Completing the square for a quartic single well

(a) A particle on the line has H = −d²/dx² + V with V = 2x⁴ + x³ (ħ²/2m = 1). E₀ is its lowest energy. Bound E₀ from below by factorizing H, and from above by a trial state.
(b) As in (a), with V = 4x⁴ + x³.

Bounds are rounded outwards (lower ones down, upper ones up). Gaps, and the percentages by which bounds miss, come from the rounded numbers as printed.

(a) For real W(x), integrating ‖ψ′ + Wψ‖² by parts gives H = A†A + U, with A = d/dx + W and U = V + W′ − W². As A†A ≥ 0, E₀ ≥ inf U, and a number lies under U if the difference can be written with no negative term.

With W = ax, U = 2x⁴ + x³ − a²x² + a, and inf U is largest near a = 0.983. For W = x,
  W′ = 1 and W² = x²
  U = 2x⁴ + x³ − x² + 1
  U − 5/8 = 2x⁴ + x³ − x² + 3/8 = 2(x + 3/4)²(x − 1/2)² + (3/8)(x + 1/2)² ≥ 0
so E₀ ≥ 5/8 = 0.625.

With W = bx + a, U = 2x⁴ + x³ − b²x² − 2abx + b − a², and inf U is largest near a = 0.164 and b = 1.21. For W = 4x/3 + 1/6,
  W′ = 4/3 and W² = 16x²/9 + 4x/9 + 1/36
  U = 2x⁴ + x³ − 16x²/9 − 4x/9 + 47/36
  U − 13/16 = 2x⁴ + x³ − 16x²/9 − 4x/9 + 71/144 = (x + 5/6)²[2(x − 7/12)² + 13/456] + (1/76)(x − 2/9)² ≥ 0
so E₀ ≥ 13/16 > 0.812.

Upper bound. The mean energy of any trial state is at least E₀. Take ψ = φ = e^(−5(x + 1/6)²/6), so that ψ′/φ = −5x/3 − 5/18. Averaging over the normalized φ², x is Gaussian with mean −1/6 and variance 3/10, so ⟨x⟩ = −1/6, ⟨x²⟩ = 59/180, ⟨x³⟩ = −167/1080 and ⟨x⁴⟩ = 10393/32400. Then
  kinetic = ⟨25x²/9 + 25x/27 + 25/324⟩ = 295/324 − 25/162 + 25/324 = 5/6
  potential = ⟨2x⁴ + x³⟩ = 10393/16200 − 167/1080 = 986/2025
and E₀ ≤ 5/6 + 986/2025 = 5347/4050 < 1.321.

So 0.812 ≤ E₀ ≤ 1.321, a gap of 39% of the zero-point energy (1.29). Numerically (uncertified) E₀ ≈ 1.2799. On the same scale the lower bounds 0.625 and 0.812 miss it by 51% and 36%, and the upper by 3.2%. In the numerical state, and for the last W, ⟨A†A⟩ makes up 13% of E₀ − 13/16 and ⟨U − 13/16⟩ the other 87%.

(b) With W = ax, U = 4x⁴ + x³ − a²x² + a, and inf U is largest near a = 1.40. For W = 3x/2,
  W′ = 3/2 and W² = 9x²/4
  U = 4x⁴ + x³ − 9x²/4 + 3/2
  U − 29/30 = 4x⁴ + x³ − 9x²/4 + 8/15 = 4(x² + x/8 − 1/3)² + (5/16)(x + 8/15)² + x²/24 ≥ 0
so E₀ ≥ 29/30 > 0.966.

Upper bound. Take ψ = φ = e^(−5(x + 1/20)²/4), so that ψ′/φ = −5x/2 − 1/8. Averaging over the normalized φ², x is Gaussian with mean −1/20 and variance 1/5, so ⟨x⟩ = −1/20, ⟨x²⟩ = 81/400, ⟨x³⟩ = −241/8000 and ⟨x⁴⟩ = 19681/160000. Then
  kinetic = ⟨25x²/4 + 5x/8 + 1/64⟩ = 81/64 − 1/32 + 1/64 = 5/4
  potential = ⟨4x⁴ + x³⟩ = 19681/40000 − 241/8000 = 4619/10000
and E₀ ≤ 5/4 + 4619/10000 = 17119/10000 < 1.712.

So 0.966 ≤ E₀ ≤ 1.712, a gap of 45% of the zero-point energy (1.66). Numerically (uncertified) E₀ ≈ 1.6616. On the same scale the lower bound misses it by 42%, and the upper by 3.0%. In the numerical state, ⟨A†A⟩ makes up 20% of E₀ − 29/30 and ⟨U − 29/30⟩ the other 80%.